An electron in a disc with a magnetic field and a flux line: local-energy bounds

In effective atomic units, H = ½(−i∇ + A)² acts in the 2D continuum region r < 4, with ψ = 0 at r = 4. The vector potential A_φ = 0.25r + (1/3)/r describes a uniform field B = 0.5 and a line of 1/3 flux quanta at the centre. States go as e^(imφ). The wave function is regular at r = 0. Bound E, the lowest level with m = −2, from both sides. Levels are counted within that sector.

Bounds, including intermediate ones, are rounded outwards (lower ones down, upper ones up). Gaps and shortfalls come from the printed numbers.

Here ½(m/r + A_φ)² = (25/18)/r² − 5/12 + 0.03125r², so the kinetic energy has angular momentum 5/3. Since −5/12 + 0.03125r² ≥ −5/12, and the lowest level without it is at least 0.693, E ≥ 0.2763.

Put r = 4x and write the radial function as r^(5/3) f(x). On 0 < x < 1,
  Hf = [−3x f″ − 13f′ − (40x − 48x³)f]/(96x).
The boundary condition is f(1) = 0. If f > 0 inside, E lies between the extremes of the local energy e = Hf/f (Barta). For e to stay finite, f needs f′(0) = 0 and f″(1) = −(13/3)f′(1).

For f = a₀ + a₁x + a₂x² + a₃x³ that means a₁ = 0, a₀ + a₁ + a₂ + a₃ = 0 and 13a₁ + 32a₂ + 57a₃ = 0, so f = 25 − 57x² + 32x³ = (1 − x)(25 + 25x − 32x²). Then e = (103 − 125x + 310x² + 150x³ − 192x⁴)/(300 + 300x − 384x²), which is least near x = 0.23 and greatest at x = 1, so 0.263 ≤ E ≤ 41/36.

Degree 4 allows:
  f = (1 − x)(12 + 12x − 29x² + 11x³) = 12 − 41x² + 40x³ − 11x⁴,
  f′ = −82x + 120x² − 44x³,
  f″ = −82 + 240x − 132x²,
  96x·Hf = 832x − 2280x² + 3184x³ − 1600x⁴ − 1528x⁵ + 1920x⁶ − 528x⁷,
  e = (104 − 181x + 217x² + 17x³ − 174x⁴ + 66x⁵)/(144 + 144x − 348x² + 132x³).
Expand both polynomials in x^j(1 − x)^(5 − j):
j | numerator | denominator | ratio
0 | 104 | 144 | 0.722
1 | 339 | 864 | 0.392
2 | 533 | 1668 | 0.320
3 | 622 | 1392 | 0.447
4 | 307 | 516 | 0.595
5 | 49 | 72 | 0.681
The denominators are positive, so f has no other zero and e is a weighted mean of the ratios. Rows 2 and 0, rounded outwards, prove 0.319 ≤ E ≤ 0.723. Subdivision sharpens that to 0.411 ≤ E ≤ 0.723, with e least near x = 0.42.

Degree 8 does better:
  f = (1 − x)(27 + 27x − 44x² − 44x³ + 37x⁴ + 51x⁵ − 58x⁶ + 16x⁷) = 27 − 71x² + 81x⁴ + 14x⁵ − 109x⁶ + 74x⁷ − 16x⁸,
  f′ = −142x + 324x³ + 70x⁴ − 654x⁵ + 518x⁶ − 128x⁷,
  f″ = −142 + 972x² + 280x³ − 3270x⁴ + 3108x⁵ − 896x⁶,
  96x·Hf = 1192x − 2992x³ − 1750x⁴ + 11664x⁵ − 16618x⁶ + 12600x⁷ − 2288x⁸ − 4592x⁹ + 3552x¹⁰ − 768x¹¹,
  e = (596 + 596x − 900x² − 1775x³ + 4057x⁴ − 4252x⁵ + 2048x⁶ + 904x⁷ − 1392x⁸ + 384x⁹)/(1296 + 1296x − 2112x² − 2112x³ + 1776x⁴ + 2448x⁵ − 2784x⁶ + 768x⁷).
Expand both polynomials in x^j(1 − x)^(9 − j):
j | numerator | denominator | ratio
0 | 596 | 1296 | 0.4599
1 | 5960 | 12960 | 0.4599
2 | 25324 | 54912 | 0.4612
3 | 58677 | 128256 | 0.4575
4 | 82979 | 180624 | 0.4594
5 | 74724 | 159744 | 0.4678
6 | 42050 | 90048 | 0.4670
7 | 14725 | 31776 | 0.4634
8 | 3019 | 6432 | 0.4694
9 | 266 | 576 | 0.4618
Rows 3 and 8, rounded outwards, prove 0.4574 ≤ E ≤ 0.4694. Subdivision sharpens that to 0.4598 ≤ E ≤ 0.4659, with e least at x = 0.

The next level in the sector is Δ ≈ 1.28 higher. Polynomials fitted to flatten e about a numerical solution's energy, checked exactly, give:
degree | lower | upper | gap/Δ | seconds
5 | 0.40 | 0.53 | 0.10 | 0.009
7 | 0.4591 | 0.4677 | 0.0067 | 0.01
9 | 0.46339 | 0.46374 | 2.7e-4 | 0.01
11 | 0.4635586 | 0.4635681 | 7.4e-6 | 0.02
14 | 0.463563352 | 0.463563390 | 3.0e-8 | 0.03

At E ≈ 0.4636 the eigenfunction's series begins 1 − 2.64x² + 3.08x⁴, and f/27 begins 1 − 2.63x² + 3x⁴ + 0.519x⁵. The printed f of degree 8 has ⟨r⟩ ≈ 2.328, against 2.326 for the eigenfunction (both uncertified). Its bounds are 0.0048 Δ apart, while its mean energy is only 2.0e-6 Δ above E (from unrounded values). The comparison bound falls short of the best upper bound by 0.15 Δ (potential's minimum).

Local-energy bounds on the same level as the outer wall moves:
outer wall's r | lower | upper
2.8 | 1.0917 | 1.0918
3.6 | 0.5922 | 0.5923
4 | 0.4635 | 0.4636
5.2 | 0.2908 | 0.2909